The dipole moment μ_z of H₃CAl from density matrices under an energy cap

H₃CAl has C–Al in that order along the threefold axis z, and one H in the yz plane. It has C–H = 1.11 Å, C–Al = 2.00 Å and ∠HCAl = 112°. Ĥ is the Coulomb Hamiltonian of 10 electrons (12 more are frozen) in 8 orbitals: 5a₁² 2e⁴ 6a₁² 7a₁² of Hartree–Fock (RHF) in cc-pVDZ, and the lowest 3 of the 6 virtual combinations closest to the STO-3G space. Its rounded integrals define a finite-basis problem, not the continuum one. Energies are in mEh, with totals counted from E(RHF) = −281.503 Eh. The Fock levels are 5a₁ −908 (54% on C), 2e −527 (51% on C), 6a₁ −471, 7a₁ −277 (77% on Al), 3e 196 (98% on Al) and 8a₁ 492 (69% on Al). Percentages are uncertified weights of orbitals on sets of like atoms and, below, of vectors in excitations i → a of the RHF determinant (only the largest are listed).

ψ is the lowest of 616 ¹A′ states (in Cs), and A is the dipole moment μ_z, Σqz over all charges q, about the centre of nuclear charge (in D). Operators are projected on these states. Enclose ⟨A⟩ in ψ by semidefinite programs over the 616 elements of the one- and two-electron density matrices, given the electron number N, the spin S and an upper bound U on the energy. Bounds are rounded outwards. Widths are taken from the printed bounds; other table entries, intermediate steps and diagnostics use unrounded values.

The one-electron matrix of A has the rounded eigenvalues −8.06, −4.09 (×2), −1.42, 3.45, 6.38 (×2), 7.8, and the frozen electrons add −31.21. Filling the unrounded ones from either end with 5 pairs gives A₋ = −59.7 ≤ A ≤ A₊ = 14. Shell by shell, RHF gives −31.208 (frozen electrons) + 2×5.958 (5a₁) + 4×6.260 (2e) + 2×1.724 (6a₁) − 2×5.056 (7a₁) ≈ −0.92. Every state has ⟨O†O⟩ ≥ 0 for O ~ aa (D), a†a† (Q) and a†a (G), and ⟨O†O + OO†⟩ ≥ 0 for aaa (T1). For O ~ a†a that keep its spin and spatial symmetry, the eigenstate ψ also obeys 16 Brillouin equations ⟨[Ĥ, O]⟩ = 0 (B) and, being the lowest, stability, ⟨[O†, [Ĥ, O]]⟩ ≥ 0 (St). So ⟨A⟩ lies between the extremes of A over all density matrices that pass these tests and have ⟨Ĥ⟩ ≤ U; no gap is needed. With U = −27.62, from full CI, verified dual solutions give these intervals, whose widths are in units of 0.0985, the distance from RHF's −0.9161 to the uncertified true −0.8176:
conditions | largest block | seconds | energy ≥ | ⟨A⟩ | width
D and occupations ≤ 2 | 24 | 0.29 | −2819 | [−39.2, 14.0] | 540
DQ | 24 | 0.43 | −46 | [−4.0, 0.8] | 49
DQG | 40 | 0.90 | −29.3 | [−1.5, −0.2] | 13
DQG + B | 40 | 0.84 | −29.3 | [−1.02, −0.63] | 4.0
DQG + T1 | 94 | 2.6 | −28.11 | [−1.16, −0.50] | 6.7
DQG + T1 + B | 94 | 2.5 | −28.11 | [−0.94, −0.72] | 2.2

B removes 70% of the DQG width. It cannot raise the energy bound, since the relaxed set is closed under orbital rotations. T1 takes the distance from that bound to U from 1.68 to 0.49, for which a square-root law predicts a width of 1.3×√(0.49/1.68) ≈ 0.70; it is 0.66. Keeping occupations between 0 and 2, DQG + B gives [−1.13, −0.37] without D, [−1.41, −0.54] without Q and [−3.0, −0.2] without G.

On states of this N and S, with the squares O†O sorted by O's spin, the DQG certificates read, with rounded multipliers, A + 1.5 ⪰ 0.178(U − Ĥ) + squares, whose mean in ψ includes 54% from singlet G, 21% from triplet G and 18% from singlet Q; and −0.2 − A ⪰ 0.177(U − Ĥ) + squares, whose mean in ψ includes 40% from singlet G, 30% from triplet G and 20% from singlet Q. DQG's extreme one-electron density matrices (uncertified) differ most in:
element | of A | at the minimum | in ψ | at the maximum
7a₁–8a₁ | 3.41 | −0.047 | 0.010 | 0.072
2e–3e | 1.11 | −0.033 | −0.007 | 0.011
6a₁–8a₁ | 1.27 | −0.036 | −0.020 | −0.007
7a₁ | −5.06 | 1.958 | 1.959 | 1.944
The minimum has |⟨[Ĥ, O]⟩| = 74 for the rotation of 7a₁ into 8a₁, and a violated doublet T1 condition, led by a(6a₁) a(7a₁) a(8a₁). The maximum has |⟨[Ĥ, O]⟩| = 78 for the rotation of 7a₁ into 8a₁, and a violated doublet T1 condition, led by a(6a₁) a(7a₁) a(8a₁).

Looser caps give these intervals, beside the extremes over genuine states under the same cap:
cap U | all ¹A′ states (uncertified) | DQG | DQG + B | DQG + B + St
none | – | [−59.7, 14.0] | [−58.9, 10.8] | [−32.7, 4.9]
0 (RHF) | [−3.3, 1.6] | [−3.4, 1.7] | [−1.9, 0.2] | [−1.9, 0.2]
−27.1 (CISD) | [−1.15, −0.48] | [−1.6, −0.1] | [−1.05, −0.60] | [−1.05, −0.60]
−27.62 (full CI) | [−0.862, −0.773] | [−1.5, −0.2] | [−1.02, −0.63] | [−1.02, −0.63]

Under the RHF and CISD caps, DQG + B gives a narrower interval than perfect knowledge of which density matrices belong to states would. With no cap, B and St leave 51% of DQG's interval, and B alone 95%. Every interval contains the RHF value, −0.916, so the direction of the correlation shift is not decided. ⟨A⟩ is negative, as DQG is the first to prove.